Low levels of a linear potential with an exponential centre, bounded by tangent power laws

In the continuum in three dimensions, H = −∇² + V(r) (ħ = 1, mass ½), with V(r) = r − 10e^(−3r). A level (n,ℓ) has n radial nodes and angular momentum ℓ. Bound (0,0), (0,1), (0,2), (1,1), (0,3), (1,2), (0,4), (2,1) and (3,0), with errors relative to each level's kinetic energy.

Bounds are rounded outwards (lower ones down, upper ones up). Errors and gaps come from the printed numbers.

Here V′ = 1 + 30e^(−3r) is positive, and V″ = −90e^(−3r). If V is a convex function of h(r), each tangent c + a h lies below V and bounds every level from below, by min–max. Concavity gives upper bounds. Any contact radius t is valid. The tables round the best t, and give the tangent's a and c, the level in the potential a h, and the bound that results. Errors are measured from the middle of the node count's intervals, in the last table.

For h = −1/r, rV″ + 2V′ = 2 + (60 − 90r)e^(−3r) is positive, so V is convex in h. Then a = t² + 30t²e^(−3t) and c = 2t + (30t − 10)e^(−3t). The Coulomb levels give E ≥ c − 0.25a²/N², with N = n + ℓ + 1. This is best where t³V′ = t³ + 30t³e^(−3t) equals 2N².
level | N | t | a | c | level of a h | lower | error
(0,0) | 1 | 0.83 | 2.4024 | 2.895 | −1.443 | 1.45 | 23%
(0,1) | 2 | 1.94 | 4.099 | 4.023 | −1.050 | 2.97 | 24%
(0,2) | 3 | 2.6 | 6.843 | 5.228 | −1.301 | 3.92 | 21%
(1,1) | 3 | 2.6 | 6.843 | 5.228 | −1.301 | 3.92 | 50%
(0,3) | 4 | 3.2 | 10.26 | 6.406 | −1.645 | 4.76 | 17%
(1,2) | 4 | 3.2 | 10.26 | 6.406 | −1.645 | 4.76 | 44%
(0,4) | 5 | 3.7 | 13.696 | 7.402 | −1.876 | 5.52 | 14%
(2,1) | 4 | 3.2 | 10.26 | 6.406 | −1.645 | 4.76 | 63%
(3,0) | 4 | 3.2 | 10.26 | 6.406 | −1.645 | 4.76 | 78%

For h = r², rV″ − V′ = (−30 − 90r)e^(−3r) − 1 is negative, so V is concave in h. Then a = 0.5/t + 15e^(−3t)/t and c = 0.5t − 5(2 + 3t)e^(−3t). The oscillator gives E ≤ c + M√a, with M = 4n + 2ℓ + 3. This is best where t³V′ = t³ + 30t³e^(−3t) equals 0.5M².
level | M | t | a | c | level of a h | upper | error
(0,0) | 3 | 1.5 | 0.4444 | 0.389 | 2.000 | 2.39 | 48%
(0,1) | 5 | 2.3 | 0.2240 | 1.105 | 2.366 | 3.48 | 17%
(0,2) | 7 | 2.9 | 0.1733 | 1.441 | 2.914 | 4.36 | 9.1%
(1,1) | 9 | 3.4 | 0.1472 | 1.698 | 3.453 | 5.16 | 22%
(0,3) | 9 | 3.4 | 0.1472 | 1.698 | 3.453 | 5.16 | 6.8%
(1,2) | 11 | 3.9 | 0.1282 | 1.949 | 3.939 | 5.89 | 15%
(0,4) | 11 | 3.9 | 0.128237 | 1.9494 | 3.9391 | 5.889 | 5.0%
(2,1) | 13 | 4.4 | 0.1136 | 2.200 | 4.382 | 6.59 | 22%
(3,0) | 15 | 4.8 | 0.10417 | 2.400 | 4.841 | 7.25 | 28%

For h = r, V″ = −90e^(−3r) is negative, so V is concave in h. Then a = 1 + 30e^(−3t) and c = (−10 − 30t)e^(−3t). By scaling, E ≤ c + ε a^(2/3), where ε is a node-count bound for −∇² + r.
level | ε | t | a | c | level of a h | upper | error
(0,0) | 2.3382 | 1.36 | 1.5072 | −0.859 | 3.074 | 2.22 | 35%
(0,1) | 3.3613 | 2.2 | 1.0408 | −0.1034 | 3.4521 | 3.349 | 6.7%
(0,2) | 4.2482 | 2.8 | 1.00675 | −0.0211 | 4.2673 | 4.247 | 1.3%
(1,1) | 4.8845 | 3.3 | 1.0015 | −0.0055 | 4.8894 | 4.884 | 5.6%
(0,3) | 5.051 | 3.4 | 1.001115 | −0.00416 | 5.05475 | 5.0506 | 0.29%
(1,2) | 5.6298 | 3.8 | 1.00034 | −0.0014 | 5.6311 | 5.630 | 1.5%
(0,4) | 5.7945 | 3.9 | 1.000249 | −0.00105 | 5.79546 | 5.7945 | 0.080%
(2,1) | 6.2077 | 4.1 | 1.00014 | −0.0006 | 6.2083 | 6.208 | 4.3%
(3,0) | 6.7868 | 4.5 | 1.000 | −0.0002 | 6.787 | 6.79 | 8.5%

A validated node count gives the true levels. They are shown with the gap between the best bounds above, the uncertified kinetic energy and mean radius, and the local power 1 + rV″/V′ there:
level | E between | envelope gap | ⟨T⟩ | ⟨r⟩ | power
(0,0) | 1.756 and 1.757 | 58% | 1.32 | 1.22 | −0.59
(0,1) | 3.2662 and 3.2663 | 31% | 1.24 | 2.13 | 0.69
(0,2) | 4.2276 and 4.2277 | 23% | 1.45 | 2.80 | 0.94
(1,1) | 4.7878 and 4.7879 | 56% | 1.73 | 3.17 | 0.98
(0,3) | 5.04570 and 5.04571 | 17% | 1.69 | 3.36 | 0.99
(1,2) | 5.6017 and 5.6018 | 45% | 1.92 | 3.72 | 1.00
(0,4) | 5.79295 and 5.79296 | 14% | 1.93 | 3.86 | 1.00
(2,1) | 6.1158 and 6.1159 | 67% | 2.15 | 4.06 | 1.00
(3,0) | 6.589 and 6.590 | 86% | 2.35 | 4.43 | 1.00

Of the eight steps between these levels in order of energy, the envelopes prove (0,0) < (0,1) and (0,1) < (0,2). Convexity in −1/r itself (Baumgartner–Grosse–Martin) puts (1,1) above (0,2), (1,2) above (0,3), (2,1) above (1,2) and (3,0) above (2,1), in fact by 0.56, 0.56, 0.51 and 0.47. Concavity in r² puts (1,1) below (0,3) and (1,2) below (0,4), in fact by 0.26 and 0.19.